Stability against breakup of charges (+3, −1, −1, −2) of masses (1, 1, 1, 1)

Four point charges move in continuous three-dimensional space, with H = Σ pᵢ²/2mᵢ + Σᵢ<ⱼ qᵢqⱼ/rᵢⱼ and ħ = 1. Particles 1 to 4 have charges +3, −1, −1, −2 and masses 1, 1, 1, 1. E is the bottom of the spectrum, at zero total momentum, with identical particles symmetric in space. Labels such as 12 name groups of particles. Is there a bound state, and by how much?

All bounds are rounded outwards (lower ones down, upper ones up). Percentages come from the printed numbers and, except the first trial function's, are rounded down.

By the HVZ theorem the continuum starts at the lowest breakup into two fragments. A trial energy proves binding only against lower bounds on those. A fragment with no attraction counts as 0, and a pair with attraction −g/r and ν = 1/mᵢ + 1/mⱼ has −g²/(2ν). Triples are bounded below by a verified local energy (Barta) or by their pairs. Upper bounds come from Gaussians or from their own breakups. Rounded outwards:
12, 13: g = 3, ν = 2, energy −2.25
14: g = 6, ν = 2, energy −9
123: [−3.7408, −3.7350], at least 66% below its pair 12
124, 134: [−9.4096, −9.3903], at least 4.3% below its pair 14

The breakups, up to symmetry, are:
fragments | their charges | energy
124 + 3 | 0, −1 | [−9.4096, −9.3903]
14 + 23 | +1, −2 | −9
123 + 4 | +1, −2 | [−3.7408, −3.7350]
12 + 34 | +2, −3 | −2.25
234 + 1 | −4, +3 | 0
The lowest is 124 + 3.

A first trial function is exp(−Σ aᵢⱼrᵢⱼ²), with a₁₂ = a₁₃ = 0.033, a₁₄ = 2.5 and the rest zero. Its kinetic energy is (3/2)Σaν ≈ (3/2)(2 × 0.033 × 2 + 2.5 × 2) ≈ 7.70. Each ⟨1/r⟩ is √(8/(πΩ)), where Ω is the pair's resistance in a network of conductances aᵢⱼ: Ω₁₂ = Ω₁₃ = 30.30, Ω₁₄ = 0.4000, Ω₂₃ = 60.61, Ω₂₄ = Ω₃₄ = 30.70. The potential energy is −6 × 0.2899 − 6 × 2.523 + 0.2050 + 4 × 0.2880 ≈ −15.52. The total, about −7.82, is 17% short of −9.4096.

Sums of such Gaussians, symmetrized and with every aᵢⱼ locally optimized as a random search adds terms, under a growing cap on their widths, give in ball arithmetic the upper bounds U. Margins are relative, and rounded down.
Gaussians | U | margin below −9.4096 | below −9.3903 (no proof) | seconds
1 | −7.93 | −15.8% | −15.6% | 0.04
3 | −9.23 | −1.91% | −1.71% | 0.1
8 | −9.36 | −0.528% | −0.323% | 0.4
20 | −9.3995 | −0.108% | 0.0979% | 1.3
60 | −9.4086 | −0.0107% | 0.194% | 3.1
200 | −9.4093 | −0.00319% | 0.202% | 13

The best U is 0.019 below the fragments' own upper bound, but two upper bounds prove nothing. Binding stays unproved until 124 + 3 can be shown to lie above −9.4093. A separate splitting of H into triples gives E ≥ −9.511, so the binding energy is at most 0.121.

In the last trial state (⟨1/r⟩ is rounded so as to raise the energy, and ⟨r⟩ is uncertified):
pairs | qᵢqⱼ | ⟨1/r⟩ | ⟨r⟩ | ⟨r⟩ of the pair alone
12, 13 | −3 | 0.53853 | 3.68 | 1.00
14 | −6 | 2.9714 | 0.507 | 0.500
23 | +1 | 0.23900 | 5.83 | –
24, 34 | +2 | 0.50048 | 3.71 | –